Stretching zero-point energy of 1-bromo-1,1-dichloroethane

Consider the 7 bonds of 1-bromo-1,1-dichloroethane (SMILES CC(Cl)(Cl)Br), leaving out all other motion: 1 is C–Br (1.982 Å, a = 1.61 Å⁻¹); 2 is C–C (1.517 Å, a = 1.76 Å⁻¹); 3 and 4 are C–Cl (1.796 Å, a = 1.74 Å⁻¹); 5 and 6 are C–H (1.099 Å, a = 1.92 Å⁻¹); 7 is C–H (1.100 Å, a = 1.93 Å⁻¹). With Δrᵢ a bond's extension and aᵢ its Morse parameter, let xᵢ = aᵢΔrᵢ ∈ ℝ, pᵢ = −i∂/∂xᵢ and yᵢ = 1 − exp(−xᵢ). Wilson's kinetic matrix and B3LYP/def2-SVP force constants, rounded and without couplings under 0.4%, give symmetric matrices g and f. In cm⁻¹, H = p·gp + y·fy, with

p·gp = 4.2p₁² + 8.7p₂² + 5.71(p₃² + p₄²) + 66.8(p₅² + p₆²) + 67.5p₇² − 2.7p₁p₂ − 2.5(p₁p₃ + p₁p₄) − 3(p₂p₃ + p₂p₄) − 3.2(p₂p₅ + p₂p₆) − 3.1p₂p₇ − 2.8p₃p₄ − 3.4(p₅p₆ + p₅p₇ + p₆p₇),
y·fy = 21800y₁² + 36500y₂² + 24300(y₃² + y₄²) + 36900(y₅² + y₆²) + 36200y₇² + 4000y₁y₂ + 6800(y₁y₃ + y₁y₄) + 4300(y₂y₃ + y₂y₄) + 580(y₂y₅ + y₂y₆) + 790y₂y₇ + 7300y₃y₄.

Bound its lowest eigenvalue E. All claims are about this model, not about experiment.

Bounds, including any figure marked "at least", are rounded outwards (lower ones down, upper ones up); within lower bounds, ε and d·η/2 are rounded up, and the bonds' energies down. The percentages below come from the printed numbers.

Uncoupled, each bond would be a Morse oscillator with energy √(gᵢᵢfᵢᵢ) − gᵢᵢ/4, in all 301.539 + 561.341 + 2·371.068 + 2·1553.306 + 1546.295 = 6257.923. Since |2gᵢⱼpᵢpⱼ| ≤ ε(gᵢᵢpᵢ² + gⱼⱼpⱼ²) for ε = |gᵢⱼ|/√(gᵢᵢgⱼⱼ), and likewise for f, paying for the cross terms leaves the shares (0.264, 0.152, 0.285, 0.285, 0.881, 0.881, 0.884) of the gᵢᵢ and (0.633, 0.756, 0.628, 0.628, 0.992, 0.992, 0.989) of the fᵢᵢ. So E ≥ 123.41 + 190.69 + 2·157.18 + 2·1453.01 + 1446.68 = 4981.16, and with one quantum in bond 1 the next level is at least 5226.34.

Completing a square with any vector field F(x) gives p·gp ≥ div F − F·g⁻¹F. Take F = N(y − η) for a matrix N with diagonal d, so that div F = Σdᵢ(1 − yᵢ), and put η = f⁻¹d/2. What remains is a quadratic form, and

E ≥ tr N − d·η/2 whenever f − Nᵀg⁻¹N ⪰ 0.

For N = diag(162.5, 307.3, 217.4, 217.4, 1484.7, 1484.7, 1480.7) that matrix has the pivots 12400, 20200, 11200, 10400, 3130, 2330, 3.43, and E ≥ 5354.7 − 46.36. The choice N = √(gf) makes the matrix vanish. Its trace is half the sum of the harmonic frequencies 449.7, 692.6, 766.3, 1130.0, 3055.5, 3170.6, 3179.7, which before their rounding is at least 6222.24. It has d = (275.59, 547.38, 348.92, 348.92, 1569.42, 1569.42, 1562.58) and η = (0.00412, 0.00608, 0.00527, 0.00527, 0.0212, 0.0212, 0.0215), whose unrounded values give d·η/2 ≤ 54.19.

From above, take the product of exp(−bᵢ(1 − mᵢ)xᵢ + bᵢyᵢ), with b = (72.04, 64.77, 65.24, 65.24, 23.5, 23.5, 23.16) and means ⟨y⟩ = m = (0.00461, 0.00623, 0.00562, 0.00562, 0.0212, 0.0212, 0.0215). Its energy is 3102.37 (kinetic) + 3102.64 (variances) + 54.58 (m·fm). Ritz's method multiplies it by polynomials in y. Each distance below is to the best opposite bound, 6168.05 or 6168.43, relative to the anharmonic correction 54.19.

method | bound | distance | time
N diagonal | ≥ 5308.34 | 1590% | 30 ms
N on bonds that meet (31 entries) | ≥ 6166.7 | 3.2% | 50 ms
N full (49 entries) | ≥ 6168.05 | 0.70% | 20 ms
degree 0 (1 function) | ≤ 6259.6 | 169% | 40 ms
degree 2 (36 functions) | ≤ 6181.7 | 25% | 50 ms
degree 4 (330 functions) | ≤ 6170.6 | 4.7% | 70 ms
degree 6 (1716 functions) | ≤ 6168.77 | 1.3% | 100 ms
degree 8 (6435 functions) | ≤ 6168.43 | 0.70% | 400 ms

Temple's inequality cannot start, since 5226.34 is 942 below the trial energy. So 6168.05 ≤ E ≤ 6168.43 for 1-bromo-1,1-dichloroethane, and the uncoupled value is too high by at least 89.

Forcing some entries of N to zero, and maximizing its trace again, shows what the 5 kinds of pair with the largest |NᵢⱼNⱼᵢ| are worth; the loss is the fall in the lower bound. Couplings are relative to the geometric mean of the diagonal, and the correlation of the y's is the Ritz state's.

pairs | bonds | in g | in f | correlation | loss
(2,3) (2,4) | C–C, C–Cl | −0.213 | 0.072 | −0.138 | 120
(1,2) | C–Br, C–C | −0.223 | 0.071 | −0.144 | 81
(1,3) (1,4) | C–Br, C–Cl | −0.255 | 0.148 | −0.209 | 95
(3,4) | C–Cl, C–Cl | −0.245 | 0.150 | −0.200 | 57
(2,5) (2,6) | C–C, C–H | −0.066 | 0.008 | −0.034 | 54

For other masses, recalculate the full N, and the Ritz value at degree 8 with b and m adapted to the new g. A deuteron on bond 5 makes g₅₅ = 35.99 and 5756.96 ≤ E ≤ 5757.34. A deuteron on bond 7 makes g₇₇ = 36.37 and 5758.94 ≤ E ≤ 5759.32. In this model deuterium therefore prefers bond 5 (C–H), by at least 1.6 cm⁻¹.

Gaps and ratios use the printed bounds unless stated. Intermediate decimals and uncertified values are each rounded from full precision. The final lower bound is that of the full N, kept to eight decimals.